The one-dimensional soft-Coulomb model of H₄

Four electrons on a continuous line repel by w(r) = 1/√(r² + 1), in atomic units. Fixed nuclei of charges 1, 1, 1 and 1 at x = −5, −2, 1 and 5 attract each with v(x) = −1/√((x + 5)² + 1) − 1/√((x + 2)² + 1) − 1/√((x − 1)² + 1) − 1/√((x − 5)² + 1). E is the lowest singlet, and E′ the lowest triplet. Nuclear repulsion is not included.

Bounds, including those on v, orbital energies and Onsager's cost, are rounded outwards (lower ones down, upper ones up). Gaps and the percentage recovered come from the printed numbers.

Cutting the line at ±15 with Neumann conditions can only lower E, and v ≥ −0.289 outside. With one, two, three or four electrons out there, their repulsion dropped and the rest bounded as below, the energy is at least −3.522 − 0.289 = −3.811, −2.700 − 2 × 0.289 = −3.278, −1.557 − 3 × 0.289 = −2.424 or −4 × 0.289 = −1.156. So a lower bound for |x| < 15 holds on the whole line, up to −3.811.

At the nuclei, v(−5) = −1 − 1/√10 − 1/√37 − 1/√101 = −1.580, v(−2) = −1/√10 − 1 − 1/√10 − 1/√50 = −1.774, v(1) = −1/√37 − 1/√10 − 1 − 1/√17 = −1.723 and v(5) = −1/√101 − 1/√50 − 1/√17 − 1 = −1.483. Inside the cuts, orbitals 1 to 4 have energies of at least −1.557, −1.384, −1.219, −1.125. Dropping w gives E ≥ −2 × 1.557 − 2 × 1.384 = −5.882.

Onsager: w is positive definite, so the four electrons with countercharges 0.8, 0.9, 0.9 and 0.8 at −5, −2, 1 and 5 have energy ≥ 0, self-terms included. In place of their repulsion, v becomes −0.2/√((x + 5)² + 1) − 0.1/√((x + 2)² + 1) − 0.1/√((x − 1)² + 1) − 0.2/√((x − 5)² + 1), at a cost of ½(4 + 0.8² + 0.9² + 0.9² + 0.8²)w(0) + 1.53w(3) + 0.72w(4) + 0.72w(6) + 0.72w(7) + 0.64w(10) ≤ 4.393. The new levels inside the cuts give E ≥ −2 × 0.196 − 2 × 0.158 − 4.393 = −5.101, recovering 42% of w's effect (about 1.86).

A preliminary trial state gives E ≤ −4.01. Bazley's inequality w ≥ P[P(w + c)⁻¹P]⁻¹P − c holds for any projection P and shift c > 0. If P keeps the orbital products with energy under the cutoff −4.01 + 6c, all others stay at or above −4.01, and a finite matrix gives the bound. Projected singly, the pairs in the orbitals (1,1,2,2), even or odd under exchange, would trade means for harmonic means:
pair | number | ⟨w⟩ | 1/⟨1/(w + 0.05)⟩ − 0.05
(1,1) even | 1 | 0.566 | 0.454
(1,2) odd | 3 | 0.436 − 0.137 ≈ 0.299 | 0.259
(1,2) even | 1 | 0.436 + 0.137 ≈ 0.573 | 0.457
(2,2) even | 1 | 0.438 | 0.295
First order is about −5.882 + 0.566 + 3 × 0.299 + 0.573 + 0.438 ≈ −3.408. The cutoff −3.71 keeps 394 singlets and gives −4.028. The best trial state's main configurations in the first eight orbitals have these uncertified weights.
orbitals | energy | in that matrix's lowest state | in the best trial state
(1,1,2,4) | −2 × 1.557 − 1.384 − 1.125 = −5.623 | 0.2828 | 0.2793
(1,1,2,3) | −2 × 1.557 − 1.384 − 1.219 = −5.717 | 0.1412 | 0.1397
(1,1,2,2) | −2 × 1.557 − 2 × 1.384 = −5.882 | 0.1264 | 0.1243
(1,2,2,3) | −1.557 − 2 × 1.384 − 1.219 = −5.544 | 0.0898 | 0.0898
(1,1,3,3) | −2 × 1.557 − 2 × 1.219 = −5.552 | 0.0678 | 0.0671
(1,2,3,4) | −1.557 − 1.384 − 1.219 − 1.125 = −5.285 | 0.0435 | 0.0437
(1,2,3,3) | −1.557 − 1.384 − 2 × 1.219 = −5.379 | 0.0392 | 0.0403
all others | – | 0.2093 | 0.2158

Rayleigh–Ritz with walls at ±15 gives upper bounds, and gaps are relative to w's effect, 1.86.
c | cutoff | Neumann states | lower | upper | gap | time
0.05 | −3.71 | 394 | −4.0272 | −4.0230 | 0.23% | 0.30 s
0.2 | −2.81 | 1427 | −4.0251 | −4.0238 | 0.070% | 1.5 s
With fewer states, Neumann cuts at ±7 give −4.112 inside but only −4.423 outside, and walls there give −3.926. Neumann cuts at ±10 give −4.028 inside and −4.000 outside, and walls there give −4.022. Altogether −4.0251 ≤ E ≤ −4.0238.

The same method encloses the other state.
state | bound without w (inside the cuts) | main orbitals and weight | lower | upper | minus E
lowest triplet | −5.717 | (1,1,2,3), 36% | −4.0105 | −4.0085 | [0.0133, 0.0166]

Moving the four nuclei gives:
spacings | nuclear repulsion | that plus E | E′ − E
2, 2, 3 | 1.7907 | [−2.8268, −2.8226] | [0.0530, 0.0639]
2.5, 2.5, 3.5 | 1.4949 | [−2.7892, −2.7850] | [0.0259, 0.0350]
3, 3, 4 | 1.28032 | [−2.7448, −2.7434] | [0.0133, 0.0166]
3.5, 3.5, 4.5 | 1.1185 | [−2.7133, −2.7109] | [0.0044, 0.0098]
4.5, 4.5, 5.5 | 0.8915 | [−2.68310, −2.68224] | [0.00046, 0.00231]
The total rises at each step outwards.